Raising a lower bound with dressed operators: the π electrons of oxazole

Oxazole (C₃H₃NO, SMILES c1cocn1, with its heavy atoms numbered from the left). Bond lengths in Å: C1–C2 1.36; C4–N 1.29. We keep 6 electrons in 5 delocalized RHF/6-31G orbitals, named by their main parts, and freeze the other 30. Filled in the mean field: 1 = p(C2) + p(O) + p(C4) + p(N), 2 = p(C1) − p(O) + p(C4) + p(N), 3 = p(C1) + p(C2) − p(C4) − p(N). Empty: 4 = p(C1) − p(C2) + p(O) − p(C4) + p(N), 5 = p(C1) − p(C2) + p(C4) − p(N).

Let a_p and b_p remove an up and a down electron from orbital p, and E_pq = a_p†a_q + b_p†b_q. Then H = Σ h_pq E_pq + ½ Σ (pq|rs) (E_pq E_rs − δ_qr E_ps) is defined by these rounded integrals, with h_pq = h_qp and (pq|rs) = (qp|rs) = (rs|pq). Any others are set to zero. That can drop small repulsion integrals, apart from their mean field, which we add to h. With that and the rounding, this H is only a model of the active space. Energies are in millihartree.
h11 = −2376, h22 = −2091, h33 = −1911, h44 = −1774, h55 = −1627, h12 = 117, h13 = 32, h14 = −70, h15 = 5, h23 = 4, h24 = 70, h25 = 19, h34 = 14, h35 = 31, h45 = 28
(11|11) = 479, (11|22) = 371, (11|33) = 323, (11|44) = 386, (11|55) = 308, (22|22) = 409, (22|33) = 317, (22|44) = 350, (22|55) = 382, (33|33) = 367, (33|44) = 357, (33|55) = 358, (44|44) = 392, (44|55) = 355, (55|55) = 430
(12|12) = 117, (13|13) = 54, (14|14) = 64, (15|15) = 26, (23|23) = 40, (24|24) = 74, (25|25) = 76, (34|34) = 81, (35|35) = 80, (45|45) = 96
(11|12) = −113, (11|13) = −26, (11|14) = 56, (11|23) = 3, (11|24) = −78, (11|25) = 3, (11|34) = −11, (11|35) = −37, (11|45) = −11, (22|13) = −24, (22|14) = 46, (22|15) = −11, (22|23) = −16, (22|24) = 16, (22|25) = −45, (22|34) = 9, (22|35) = 41, (22|45) = −36, (33|12) = 14, (33|13) = 24, (33|14) = −24, (33|23) = 12, (33|24) = 4, (33|25) = 17, (33|34) = −16, (33|35) = −10, (33|45) = 28, (44|12) = −22, (44|13) = −13, (44|14) = −5, (44|23) = −9, (44|24) = −29, (44|35) = −32, (44|45) = −12, (55|12) = 59, (55|13) = 8, (55|15) = −7, (55|23) = −3, (55|24) = 56, (55|25) = −23, (55|34) = 7, (55|35) = 51, (55|45) = −3
(12|13) = 5, (12|14) = −49, (12|23) = −19, (12|24) = 77, (12|25) = −24, (12|34) = 25, (12|35) = 42, (12|45) = −18, (13|14) = −6, (13|15) = −14, (13|23) = 32, (13|24) = 21, (13|25) = 25, (13|34) = −46, (13|35) = 7, (13|45) = 66, (14|15) = −5, (14|23) = 13, (14|24) = −10, (14|25) = −8, (14|34) = −7, (14|35) = 31, (14|45) = 3, (15|23) = 8, (15|24) = −11, (15|25) = 29, (15|34) = 38, (15|35) = 4, (15|45) = −7, (23|25) = 42, (23|34) = −14, (23|35) = 14, (23|45) = 52, (24|25) = −23, (24|34) = −3, (24|35) = 55, (24|45) = 7, (25|34) = 13, (25|35) = −7, (25|45) = 52, (34|35) = 20, (34|45) = −53, (35|45) = 4

E₀ is the lowest energy of this finite-basis H for 6 electrons with total spin 0. ⟨H⟩ is linear in the moments γ_pq = ⟨E_pq⟩ and Γ(pq|rs) = ⟨E_pq E_rs⟩ − δ_qr γ_ps, the spin-free one- and two-electron reduced density matrices (RDMs). As H is real, we can take the state to be real, with γ_pq = γ_qp and Γ(pq|rs) = Γ(rs|pq) = Γ(qp|sr). Minimizing ⟨H⟩ over all values of the moments that meet a chosen set of necessary conditions is a semidefinite program, and gives a lower bound (the variational 2-RDM method, or bootstrap).

Our operators are the excitations E_pq, the triplet excitations M_pq = √6 b_p†a_q, the singlet pairs S_pq = b_q a_p + b_p a_q, the triplet pairs T_pq = √6 a_q a_p, the hole pairs S† and T†, and c_p = √2 a_p and c†. The square roots only clear fractions. Averaging a state over all directions of its spin leaves γ and Γ unchanged, so we always do so, for trial states too. Then γ and Γ determine the averages of our operators' products. Normal ordering gives
⟨E_pq†E_rs⟩ = δ_pr γ_qs + Γ(qp|rs)
⟨M_pq†M_rs⟩ = 3δ_pr γ_qs − Γ(qp|rs) − 2Γ(qs|rp)

The N-representability conditions that we impose are:
- Sum rules, two for the number of electrons and one for the total spin: Σ γ_pp = 6, Σ_r Γ(pq|rr) = 5γ_pq and Σ_r Γ(pr|rq) = −γ_pq.
- Box bounds: 0 ≤ γ_pp ≤ 2, 0 ≤ Γ(pp|qq) ≤ 4, and any other γ is within ±1 and Γ within ±2.
- ⟨A†A⟩ ≥ 0 for each single operator A above.
- The square O†O has ⟨O†O⟩ ≥ 0 for every real combination O of the operators in a chosen basis, so that their moment matrix ⟨A†B⟩ is positive semidefinite. It has a block for each type of operator, and the constant 1 counts as type E. Complete blocks give the P (S, T), Q (S†, T†) and G (E, M) conditions.

This H is small enough to diagonalize, so we do that first. To make a trial state, we take the main kets of the exact lowest state, and optimize and round their amplitudes. This trial state, which we don't normalize, gives an upper bound. In its kets, pq creates the singlet pair a_p†b_q† + a_q†b_p†, and pp creates a_p†b_p†.
ψ = 200|11 22 33⟩ − 29|11 22 44⟩ − 17|11 33 55⟩ − 16|11 22 55⟩ − 16|11 24 35⟩ − 13|11 33 44⟩ + 9|13 22 45⟩ − 9|22 33 44⟩ − 7|11 22 45⟩ − 7|11 25 34⟩ + 7|12 33 55⟩ + 6|11 33 45⟩ + 6|11 44 55⟩ − 4|22 33 55⟩ − 3|11 23 44⟩ − 3|11 24 33⟩ − 2|12 33 45⟩ − 2|12 44 55⟩ − 2|13 22 44⟩ + 2|13 22 55⟩ + 2|22 44 55⟩ + |12 35 44⟩
Its energy is U ≈ −7937.741, and its correlation energy, counted from its first ket, is 59. The orbitals hold 1.98, 1.95, 1.92, 0.08 and 0.06 electrons, each rounded separately. By the gap we mean U minus the lower bound, and by a gain or loss a rise or fall of the lower bound. We also solve with complete blocks beforehand, and use that bound and E₀ to judge our progress and decide when to stop.

We start with these operators in the basis:
Complete blocks: S, S†, T, T†
The bound is then −7991.5.

The solver's cost grows with the size of the moment matrix, so here we add dressed operators: fixed combinations of up to 7 terms, each of which takes only one row. To find candidates, we take the matrix that each block would have if it were complete, as 1 − θ times its value at the minimizer plus θ times its value in ψ. We search it for small submatrices with a negative eigenvalue, and round the lowest eigenvectors of the most promising. There are three ways to use each: imposing only its own square, adding it to the basis as one operator, so that it can mix with the others in its block, and adding each of its terms separately. Each way includes the one before. At each step we try each candidate as one operator, and keep the one that gains most. Afterwards we compare the three ways for the winner and a random sample of the others. Choices are made before rounding, and ties or very near ties are broken arbitrarily. Gains, losses and computed bounds follow from the rounded gaps, so a very small gain or loss shows as zero. Moments, matrix entries, weights and other diagnostics are each rounded from unrounded values, so they can disagree in the last digits, or show as zero when small. Numbers are computed in floating point unless they are called proved. Proved bounds are rounded outwards, and the windows between them come from the printed numbers, as do percentages. By the minimizer we mean the optimal moments, taken near their analytic centre if they aren't unique.

The dual solution is a certificate: it writes ⟨H⟩ as the bound plus nonnegative terms, such as weighted squares. A term's slack is its value in ψ, so the slacks add up to the gap and show where the bound, or ψ, falls short. In a tight certificate, an operator's square can therefore have a large weight only if the operator nearly annihilates ψ. A certificate's split into squares isn't unique, so squares that we quote in different places can come from different splits. If a square averages to −v at the minimizer, forcing it up to zero should raise the bound by about kv²/2, where k is its stiffness. A new operator often gains more than that, since it allows other squares too. One extra solve gives the stiffness of every square: 1/k = gᵀ(∇²Φ)⁻¹g, where g is the gradient of that average with respect to the independent moments, and Φ = −μ Σ log det is the interior-point solver's barrier, summed over the blocks and scalar inequalities, at the central path's point with μ = gap/200.

Step 1. The gap is 53.8. We try 9 candidates, and show 5.
Slack in each block or other part of the certificate, leaving out any that rounds to zero: single operators 4, S 11, S† 13, T† 26.
The minimizer has Γ(44|55) = 0.23 (0.03 in ψ), Γ(45|45) = 0.10 (0.03 in ψ; coefficient 96 in ⟨H⟩, counting every term with this moment), γ44 = 0.13, γ55 = 0.12 and Γ(45|54) = −0.10. For O = M45 + M54,
⟨O†O⟩ = [3γ55 − 2Γ(44|55) − Γ(45|54)] + [3γ44 − 2Γ(44|55) − Γ(45|54)] − 6Γ(45|45) = 0.00 + 0.03 − 0.60 = −0.57, against 0.074 in ψ.
θ | O | ⟨O†O⟩ | in ψ | k | kv²/2 | gain from its square | as one operator | as separate terms
0.7 | E24 + E35 + 0.3 E42 + 0.3 E53 | −0.88 | 0.051 | 72 | 28 | 27.6 | 27.6 | 28.3
0 | E35 + 0.4 E42 | −0.29 | 0.16 | 450 | 19 | 15.0 | 15.0 | 18.3
0 | M45 + M54 | −0.57 | 0.074 | 7.2 | 1.2 | 2.4 | 2.4 | 2.4
0.7 | M25 + M34 − 0.3 M43 − 0.2 M52 − 0.1 M51 | −0.91 | 0.070 | 11 | 4.6 | 6.7 | 6.7 | 7.0
0.7 | M45 + 0.9 M54 | −0.51 | 0.062 | 8.9 | 1.2 | 2.4 | 2.4 | 2.4
We keep E24 + E35 + 0.3 E42 + 0.3 E53. To see why E24 and E53 go together, note that E24|11 24 35⟩ = 2 E53|11 22 33⟩ and E24|11 25 34⟩ = −E53|11 22 33⟩. In ψ, |11 24 35⟩, |11 25 34⟩ and |11 22 33⟩ have amplitudes −16, −7 and 200, so they cancel in E24 + 0.12 E53. Its square averages to 0.012 in ψ, against 0.042 for E24 alone.

Step 2. The gap is 26.17. We try 8 candidates, and show 4.
Terms with most slack, taking at most one from each block: the square of T23† − 0.59 T13† + 0.52 T34† + 0.43 T15† + … with weight 27 has 3.5; the square of S45 − 0.87 S35 + 0.84 S25 − 0.82 S55 + … with weight 24 has 2.8; the square of E24 + E35 + 0.3 E42 + 0.3 E53 with weight 48 has 2.5.
The minimizer has Γ(24|35) = −0.48 (−0.24 in ψ; coefficient 110 in ⟨H⟩) and Γ(25|25) = −0.39 (−0.17 in ψ; coefficient 76 in ⟨H⟩). For A = M25, B = M34, C = M43 and D = M52,
⟨A†A⟩ = 3γ55 − 2Γ(22|55) − Γ(25|52) = 0.17
⟨A†B⟩ = −2Γ(23|45) − Γ(25|43) = 0.00, ⟨B†B⟩ = 3γ44 − 2Γ(33|44) − Γ(34|43) = 0.21
⟨A†C⟩ = −2Γ(24|35) − Γ(25|34) = 0.60, ⟨B†C⟩ = −3Γ(34|34) = 1.26, ⟨C†C⟩ = 3γ33 − 2Γ(33|44) − Γ(34|43) = 5.55
⟨A†D⟩ = −3Γ(25|25) = 1.17, ⟨B†D⟩ = −2Γ(24|35) − Γ(25|34) = 0.60, ⟨C†D⟩ = −2Γ(23|45) − Γ(25|43) = 0.00, ⟨D†D⟩ = 3γ22 − 2Γ(22|55) − Γ(25|52) = 5.56
So O = A + B − 0.3C − 0.3D has ⟨O†O⟩ = −0.80, against 0.20 in ψ.
θ | O | ⟨O†O⟩ | in ψ | k | kv²/2 | gain from its square | as one operator | as separate terms
0 | E25 − E34 − 0.4 E43 + 0.4 E52 | −0.55 | 0.29 | 30 | 4.5 | 3.28 | 4.15 | 8.17
0.7 | E25 − E34 − 0.2 E43 + 0.2 E52 | −0.37 | 0.029 | 160 | 11 | 6.87 | 7.89 | 8.17
0 | M25 + M34 − 0.3 M43 − 0.3 M52 | −0.80 | 0.20 | 14 | 4.5 | 4.59 | 4.59 | 5.31
0.7 | M34 + 0.9 M25 + 0.4 M15 − 0.3 M43 − 0.2 M52 − 0.1 M51 | −0.83 | 0.061 | 16 | 5.5 | 5.85 | 5.85 | 6.29
We keep E25 − E34 − 0.2 E43 + 0.2 E52. Note that E25|11 33 55⟩ = E52|11 22 33⟩. These kets have amplitudes −17 and 200 in ψ, so they cancel in E25 + 0.085 E52. Its square averages to 0.0052 in ψ, against 0.020 for E25 alone.

Step 3. The gap is 18.28. We try 9 candidates, and show 4.
Terms with most slack: the square of T24† + 0.4 T14† + 0.32 T13† − 0.29 T35† + … with weight 20 has 3.2; the square of E24 + E35 + 0.3 E42 + 0.3 E53 + … with weight 37 has 2.0; the square of S44 − 0.98 S35 − 0.79 S55 − 0.76 S24 + … with weight 23 has 1.4.
The off-diagonal moments that lower the minimizer's energy most, relative to ψ, are Γ(15|34) = −0.25 (−0.08 in ψ; coefficient 76 in ⟨H⟩), Γ(11|24) = 0.03 (−0.05 in ψ; coefficient −156 in ⟨H⟩), Γ(14|22) = −0.08 (0.00 in ψ; coefficient 92 in ⟨H⟩) and Γ(25|25) = −0.26 (−0.17 in ψ; coefficient 76 in ⟨H⟩).
θ | O | ⟨O†O⟩ | in ψ | k | kv²/2 | gain from its square | as one operator | as separate terms
0.7 | E34 + 0.8 E15 + 0.2 E43 + 0.1 E51 | −0.10 | 0.010 | 130 | 0.65 | 1.31 | 1.76 | 1.99
0 | E24 − 0.7 E14 + 0.7 E35 + 0.2 E42 + 0.2 E53 | −0.060 | 0.013 | 530 | 1.0 | 1.30 | 1.56 | 2.28
0 | M25 + 0.9 M34 + 0.3 M15 − 0.2 M43 − 0.2 M52 − 0.1 M51 | −0.38 | 0.036 | 16 | 1.2 | 2.47 | 2.47 | 2.61
0.7 | M25 + 0.9 M34 − 0.2 M43 − 0.2 M52 − 0.1 M51 | −0.35 | 0.038 | 20 | 1.2 | 2.46 | 2.46 | 2.57
We keep M25 + 0.9 M34 + 0.3 M15 − 0.2 M43 − 0.2 M52 − 0.1 M51. Note that M25|11 33 55⟩ = −M52|11 22 33⟩. These kets have amplitudes −17 and 200 in ψ, so they cancel in M25 − 0.085 M52. Its square averages to 0.051 in ψ, against 0.094 for M25 alone.

Step 4. The gap is 15.81. We try 11 candidates, and show 5.
Slack by part: E 2.3, M 0.3, S 2.9, S† 4.3, T† 6.0.
The minimizer has Γ(15|34) = −0.25 (−0.08 in ψ; coefficient 76 in ⟨H⟩), Γ(15|43) = −0.004 (0.014 in ψ; coefficient 76 in ⟨H⟩), γ33 = 1.91, γ44 = 0.10, γ55 = 0.082, Γ(15|51) = −0.059, Γ(34|34) = −0.31 and Γ(34|43) = −0.01. For O = E15 + 0.6 E34 + 0.2 E43,
⟨O†O⟩ = [γ55 + Γ(15|51)] + 0.36[γ44 + Γ(34|43)] + 0.04[γ33 + Γ(34|43)] + 1.2Γ(15|43) + 0.4Γ(15|34) + 0.24Γ(34|34) = 0.023 + 0.032 + 0.076 − 0.005 − 0.100 − 0.074 = −0.048, against 0.017 in ψ.
θ | O | ⟨O†O⟩ | in ψ | k | kv²/2 | gain from its square | as one operator | as separate terms
0 | E15 + 0.9 E34 − 0.4 E24 + 0.3 E43 + 0.2 E51 − 0.1 E42 | −0.14 | 0.072 | 54 | 0.53 | 0.70 | 1.60 | 2.57
0 | E15 + 0.6 E34 + 0.2 E43 | −0.048 | 0.017 | 310 | 0.36 | 0.62 | 1.64 | 1.95
0.7 | E15 + E34 − 0.3 E24 + 0.2 E43 − 0.1 E42 + 0.1 E51 | −0.12 | 0.012 | 100 | 0.72 | 1.18 | 1.72 | 2.57
0.7 | E15 + 0.9 E34 + 0.2 E43 + 0.1 E51 | −0.089 | 0.011 | 130 | 0.51 | 0.76 | 1.59 | 2.03
0.7 | M45 + 0.8 M54 − 0.7 M13 − 0.7 M23 − 0.5 M32 − 0.5 M33 − 0.3 M31 | −0.27 | 0.029 | 7.6 | 0.28 | 0.39 | 0.40 | 1.25
We keep E15 + E34 − 0.3 E24 + 0.2 E43 − 0.1 E42 + 0.1 E51. Note that E34|11 22 44⟩ = E43|11 22 33⟩. These kets have amplitudes −29 and 200 in ψ, so they cancel in E34 + 0.14 E43. Its square averages to 0.0079 in ψ, against 0.048 for E34 alone.

Step 5. The gap is 14.09. We try 11 candidates, and show 4.
The minimizer has Γ(45|54) = −0.07 (0.02 in ψ; coefficient 96 in ⟨H⟩). For A = E45, B = E32 and C = E31,
⟨A†A⟩ = γ55 + Γ(45|54) = 0.014
⟨A†B⟩ = Γ(23|45) = −0.046, ⟨B†B⟩ = γ22 + Γ(23|32) = 0.04
⟨A†C⟩ = Γ(13|45) = −0.033, ⟨B†C⟩ = γ12 + Γ(13|32) = −0.02, ⟨C†C⟩ = γ11 + Γ(13|31) = 0.10
So O = A + 0.7B + 0.4C has ⟨O†O⟩ = −0.052, against 0.033 in ψ.
θ | O | ⟨O†O⟩ | in ψ | k | kv²/2 | gain from its square | as one operator | as separate terms
0 | E23 + 0.9 E54 − 0.7 E45 − 0.5 E32 − 0.4 E15 + 0.3 E13 | −0.13 | 0.058 | 33 | 0.28 | 0.39 | 0.58 | 2.23
0.7 | E15 − 0.8 E23 − 0.6 E54 − 0.5 E25 + 0.2 E22 − 0.2 E33 + 0.1 E43 | −0.072 | 0.016 | 320 | 0.83 | 1.22 | 1.36 | 2.55
0 | E45 + 0.7 E32 + 0.4 E31 | −0.052 | 0.033 | 210 | 0.28 | 0.34 | 0.77 | 1.64
0.7 | M45 + 0.8 M15 + 0.8 M54 − 0.7 M23 − 0.5 M32 − 0.4 M25 − 0.4 M33 | −0.26 | 0.041 | 7.2 | 0.24 | 0.33 | 0.33 | 1.12
We keep E15 − 0.8 E23 − 0.6 E54 − 0.5 E25 + 0.2 E22 − 0.2 E33 + 0.1 E43. Note that E15|13 22 45⟩ = −E43|11 22 33⟩. These kets have amplitudes 9 and 200 in ψ, so they cancel in E15 + 0.045 E43. Its square averages to 0.0038 in ψ, against 0.0076 for E15 alone.

Step 6. The gap is 12.73. We try 10 candidates, and show 4.
The minimizer has Γ(23|52) = 0.033 (0.00 in ψ; coefficient 84 in ⟨H⟩), γ22 = 1.94, γ33 = 1.908, γ35 = −0.008, γ55 = 0.069, Γ(23|25) = 0.00, Γ(23|32) = −1.881, Γ(25|25) = −0.217 and Γ(25|52) = −0.040. For O = E25 − 0.6 E23 + 0.1 E52,
⟨O†O⟩ = [γ55 + Γ(25|52)] + 0.36[γ33 + Γ(23|32)] + 0.01[γ22 + Γ(25|52)] − 1.2[γ35 + Γ(23|52)] + 0.2Γ(25|25) − 0.12Γ(23|25) = 0.0290 + 0.0097 + 0.0190 − 0.0300 − 0.0434 + 0.0000 = −0.0157, against 0.024 in ψ.
θ | O | ⟨O†O⟩ | in ψ | k | kv²/2 | gain from its square | as one operator | as separate terms
0 | E35 + 0.5 E24 + 0.4 E45 + 0.3 E25 + 0.2 E42 − 0.2 E44 + 0.2 E53 | −0.040 | 0.036 | 820 | 0.66 | 0.81 | 1.06 | 1.70
0 | E25 + 0.8 E45 + 0.5 E31 + 0.4 E32 + 0.1 E52 | −0.042 | 0.031 | 410 | 0.36 | 0.44 | 0.81 | 1.69
0 | E25 − 0.9 E23 + 0.4 E32 + 0.1 E52 | −0.033 | 0.043 | 450 | 0.25 | 0.35 | 0.78 | 1.36
0 | E25 − 0.6 E23 + 0.1 E52 | −0.016 | 0.024 | 950 | 0.12 | 0.16 | 0.61 | 0.95
We keep E35 + 0.5 E24 + 0.4 E45 + 0.3 E25 + 0.2 E42 − 0.2 E44 + 0.2 E53. Since E25 puts an electron into the nearly full orbital 2, it nearly annihilates ψ, and its square averages to only 0.020 there.

Step 7. The gap is 11.67. We try 9 candidates, and show 5.
Slack by part: E 2.9, M 0.5, S 1.8, S† 3.5, T† 3.0.
Off the diagonal, the energy is lowered most by Γ(11|24) = 0.02 (−0.05 in ψ; coefficient −156 in ⟨H⟩), Γ(24|35) = −0.32 (−0.24 in ψ; coefficient 110 in ⟨H⟩) and Γ(45|54) = −0.03 (0.02 in ψ; coefficient 96 in ⟨H⟩).
The minimizer has Γ(24|42) = −0.021 (−0.042 in ψ; coefficient 74 in ⟨H⟩), Γ(44|44) = 0.076 (0.054 in ψ), γ22 = 1.942 (1.952 in ψ), γ44 = 0.100, Γ(22|22) = 1.928 and Γ(22|44) = 0.114. For O = M22 + 0.8 M44,
⟨O†O⟩ = [3γ22 − 3Γ(22|22)] + 0.64[3γ44 − 3Γ(44|44)] − 1.6[Γ(22|44) + 2Γ(24|42)] = 0.042 + 0.046 − 0.115 = −0.027, against 0.057 in ψ.
θ | O | ⟨O†O⟩ | in ψ | k | kv²/2 | gain from its square | as one operator | as separate terms
0 | E25 + 0.8 E45 − 0.7 E34 + 0.6 E32 + 0.5 E31 − 0.2 E43 + 0.1 E52 | −0.076 | 0.044 | 120 | 0.35 | 0.44 | 0.82 | 1.48
0.7 | E25 − 0.7 E34 + 0.5 E45 + 0.4 E32 + 0.3 E31 − 0.12 E43 + 0.1 E52 | −0.044 | 0.014 | 450 | 0.44 | 0.53 | 0.84 | 1.48
0 | M22 − 0.8 M33 + 0.8 M44 − 0.6 M55 + 0.2 M21 | −0.12 | 0.17 | 26 | 0.19 | 0.20 | 0.21 | 0.30
0 | M22 + 0.9 M44 − 0.4 M33 | −0.052 | 0.090 | 96 | 0.13 | 0.17 | 0.18 | 0.20
0 | M22 + 0.8 M44 | −0.027 | 0.057 | 270 | 0.10 | 0.14 | 0.16 | 0.17
We keep E25 − 0.7 E34 + 0.5 E45 + 0.4 E32 + 0.3 E31 − 0.12 E43 + 0.1 E52. Since E45 takes an electron from the nearly empty orbital 5, it nearly annihilates ψ, and its square averages to only 0.079 there.

Step 8. The gap is 10.83. We try 10 candidates, and show 5.
The minimizer has Γ(14|24) = 0.04 (0.00 in ψ; coefficient −20 in ⟨H⟩) and Γ(14|42) = 0.021 (0.012 in ψ; coefficient −20 in ⟨H⟩). For A = E14, B = E24, C = E41 and D = E42,
⟨A†A⟩ = γ44 + Γ(14|41) = 0.0115
⟨A†B⟩ = Γ(14|42) = 0.0211, ⟨B†B⟩ = γ44 + Γ(24|42) = 0.068
⟨A†C⟩ = Γ(14|14) = −0.120, ⟨B†C⟩ = Γ(14|24) = 0.040, ⟨C†C⟩ = γ11 + Γ(14|41) = 1.90
⟨A†D⟩ = Γ(14|24) = 0.040, ⟨B†D⟩ = Γ(24|24) = −0.17, ⟨C†D⟩ = γ12 + Γ(14|42) = 0.00, ⟨D†D⟩ = γ22 + Γ(24|42) = 1.92
So O = A − 0.4B + 0.1C − 0.06D has ⟨O†O⟩ = −0.0087, against 0.0088 in ψ.
θ | O | ⟨O†O⟩ | in ψ | k | kv²/2 | gain from its square | as one operator | as separate terms
0 | E14 − 0.8 E24 − 0.6 E35 − 0.2 E42 − 0.2 E55 − 0.1 E53 + 0.05 E41 | −0.029 | 0.019 | 620 | 0.26 | 0.33 | 0.55 | 1.38
0 | E14 − 0.4 E24 + 0.1 E41 − 0.06 E42 | −0.0087 | 0.0088 | 3300 | 0.12 | 0.21 | 0.30 | 0.95
0.7 | E24 + E35 − 0.9 E14 − 0.5 E15 + 0.2 E42 + 0.16 E53 − 0.04 E52 | −0.037 | 0.0028 | 300 | 0.21 | 0.27 | 0.64 | 0.99
0 | M45 + 0.6 M54 − 0.3 M32 | −0.047 | 0.042 | 130 | 0.14 | 0.21 | 0.22 | 0.23
0 | M45 + 0.8 M54 − 0.6 M23 − 0.5 M32 | −0.12 | 0.050 | 47 | 0.34 | 0.38 | 0.39 | 0.42
We keep E24 + E35 − 0.9 E14 − 0.5 E15 + 0.2 E42 + 0.16 E53 − 0.04 E52.

Step 9. The gap is 10.19. We try 11 candidates, and show 5.
Terms with most slack: the square of T24† − 0.78 T15† + 0.41 T34† + 0.4 T35† + … with weight 19 has 1.3; the square of E35 + 0.78 E24 + 0.27 E34 + 0.23 E42 + … with weight 64 has 1.2; the square of S34† − 0.41 S23† − 0.37 S24† − 0.21 S12† + … with weight 52 has 1.2.
θ | O | ⟨O†O⟩ | in ψ | k | kv²/2 | gain from its square | as one operator | as separate terms
0 | E25 − 0.5 E23 + 0.4 E34 − 0.3 E45 + 0.1 E51 + 0.1 E52 − 0.05 E42 | −0.021 | 0.025 | 870 | 0.19 | 0.23 | 0.39 | 0.97
0 | E25 + 0.4 E34 + 0.1 E52 − 0.05 E42 + 0.05 E51 | −0.013 | 0.0071 | 1300 | 0.11 | 0.16 | 0.26 | 0.63
0.7 | E14 + 0.5 E35 + 0.2 E12 + 0.1 E53 + 0.08 E41 + 0.06 E42 | −0.018 | 0.0018 | 1400 | 0.23 | 0.28 | 0.35 | 0.89
0 | M45 + 0.8 M54 − 0.7 M23 − 0.6 M32 + 0.4 M15 − 0.4 M44 | −0.21 | 0.055 | 41 | 0.90 | 0.74 | 1.02 | 1.21
0.7 | M45 − 0.9 M23 + 0.9 M54 − 0.6 M32 + 0.4 M22 − 0.4 M33 − 0.2 M31 | −0.24 | 0.035 | 24 | 0.69 | 0.54 | 0.61 | 0.79
We keep M45 + 0.8 M54 − 0.7 M23 − 0.6 M32 + 0.4 M15 − 0.4 M44.

Step 10. The gap is 9.17. We try 10 candidates, and show 5.
θ | O | ⟨O†O⟩ | in ψ | k | kv²/2 | gain from its square | as one operator | as separate terms
0 | E14 + 0.7 E35 + 0.4 E12 − 0.2 E32 + 0.1 E41 + 0.1 E42 + 0.1 E53 | −0.025 | 0.0083 | 610 | 0.19 | 0.19 | 0.33 | 0.82
0 | E14 + 0.5 E12 + 0.4 E35 + 0.1 E41 + 0.1 E53 | −0.019 | 0.013 | 970 | 0.18 | 0.18 | 0.30 | 0.70
0.7 | E14 + 0.5 E35 + 0.1 E53 + 0.07 E41 + 0.06 E42 | −0.011 | 0.0012 | 1100 | 0.07 | 0.06 | 0.13 | 0.38
0.7 | M25 + 0.9 M34 + 0.8 M35 − 0.23 M43 − 0.15 M52 − 0.1 M51 − 0.1 M53 | −0.082 | 0.010 | 47 | 0.16 | 0.17 | 0.32 | 0.73
0 | M44 − 0.9 M13 + 0.9 M22 − 0.8 M33 − 0.3 M31 | −0.062 | 0.13 | 35 | 0.07 | 0.08 | 0.12 | 0.33
We keep E14 + 0.7 E35 + 0.4 E12 − 0.2 E32 + 0.1 E41 + 0.1 E42 + 0.1 E53.

Step 11. The gap is 8.84. We try 9 candidates, and show 5.
The minimizer has Γ(44|44) = 0.084 (0.054 in ψ) and Γ(45|54) = −0.03 (0.02 in ψ; coefficient 96 in ⟨H⟩). For A = M44, B = M22, C = M33 and D = M55,
⟨A†A⟩ = 3γ44 − 3Γ(44|44) = 0.045
⟨A†B⟩ = −Γ(22|44) − 2Γ(24|42) = −0.049, ⟨B†B⟩ = 3γ22 − 3Γ(22|22) = 0.046
⟨A†C⟩ = −Γ(33|44) − 2Γ(34|43) = 0.038, ⟨B†C⟩ = −Γ(22|33) − 2Γ(23|32) = −0.010, ⟨C†C⟩ = 3γ33 − 3Γ(33|33) = 0.057
⟨A†D⟩ = −Γ(44|55) − 2Γ(45|54) = −0.031, ⟨B†D⟩ = −Γ(22|55) − 2Γ(25|52) = 0.025, ⟨C†D⟩ = −Γ(33|55) − 2Γ(35|53) = −0.064, ⟨D†D⟩ = 3γ55 − 3Γ(55|55) = 0.09
So O = A + 0.8B − 0.8C − 0.4D has ⟨O†O⟩ = −0.033, against 0.16 in ψ.
θ | O | ⟨O†O⟩ | in ψ | k | kv²/2 | gain from its square | as one operator | as separate terms
0 | E14 − 0.8 E24 − 0.4 E55 + 0.2 E44 + 0.1 E41 − 0.1 E42 − 0.1 E53 | −0.022 | 0.032 | 1100 | 0.27 | 0.22 | 0.61 | 0.96
0 | E14 − 0.4 E24 − 0.3 E55 + 0.07 E41 − 0.06 E42 | −0.0080 | 0.012 | 3400 | 0.11 | 0.14 | 0.47 | 0.71
0 | M25 + 0.7 M34 − 0.6 M24 − 0.2 M43 − 0.2 M52 + 0.1 M42 − 0.1 M51 | −0.053 | 0.025 | 91 | 0.13 | 0.14 | 0.28 | 0.64
0 | M22 + M44 + 0.2 M21 | −0.017 | 0.065 | 160 | 0.02 | 0.02 | 0.06 | 0.11
0 | M44 + 0.8 M22 − 0.8 M33 − 0.4 M55 | −0.033 | 0.16 | 34 | 0.02 | 0.02 | 0.05 | 0.12
We keep E14 − 0.8 E24 − 0.4 E55 + 0.2 E44 + 0.1 E41 − 0.1 E42 − 0.1 E53.

With 11 dressed operators, the bound is −7945.97 and the gap is 8.23. We stop here to keep the program small. The operators' squares alone would leave a gap of 13.86, and their separate terms (33 operators) would leave 6.62.
For comparison, a greedy search with up to 11 plain operators picks these, with the gap after each: E24 and E53 → 33.7; E35 and E42 → 25.45; E25, E34, E43 and E52 → 16.59; E15 → 14.29; E32 → 13.42; E54 → 13.02.

Completing every block, which gives all of P, Q and G, would leave a gap of 4.43. Adding the T1 and T2 conditions as well, ⟨O†O + OO†⟩ ≥ 0 for every cubic O, would leave 0.548.

The sum-of-squares certificate for the conditions that we chose, rounded to rational numbers and verified in exact arithmetic, proves E₀ ≥ −7945.98. These are some of its main squares:
weight | operator | slack
178 | S12† − 0.38 S14† + 0.34 S24† − 0.31 S11† + … | 0.4
124 | S45 + 0.3 S25 − 0.23 S34 + 0.11 S23 + … | 0.6
116 | S13† − 0.25 S15† − 0.25 S34† + 0.22 S25† + … | 0.2
99 | S11† + 0.26 S22† + 0.2 S33† + 0.11 S44† + … | 0.2
50 | S55 + 0.59 S44 + 0.36 S35 + 0.34 S24 + … | 0.4
27 | S35 − 0.95 S44 + 0.82 S24 − 0.37 S25 + … | 0.5

With the trial state, we have proved −7945.98 ≤ E₀ ≤ −7937.74, a window of 8.24, or 14% of ψ's correlation energy. Our earlier diagonalization gave E₀ ≈ −7938.28, so the lower bound is off by 7.70 and the upper by 0.54.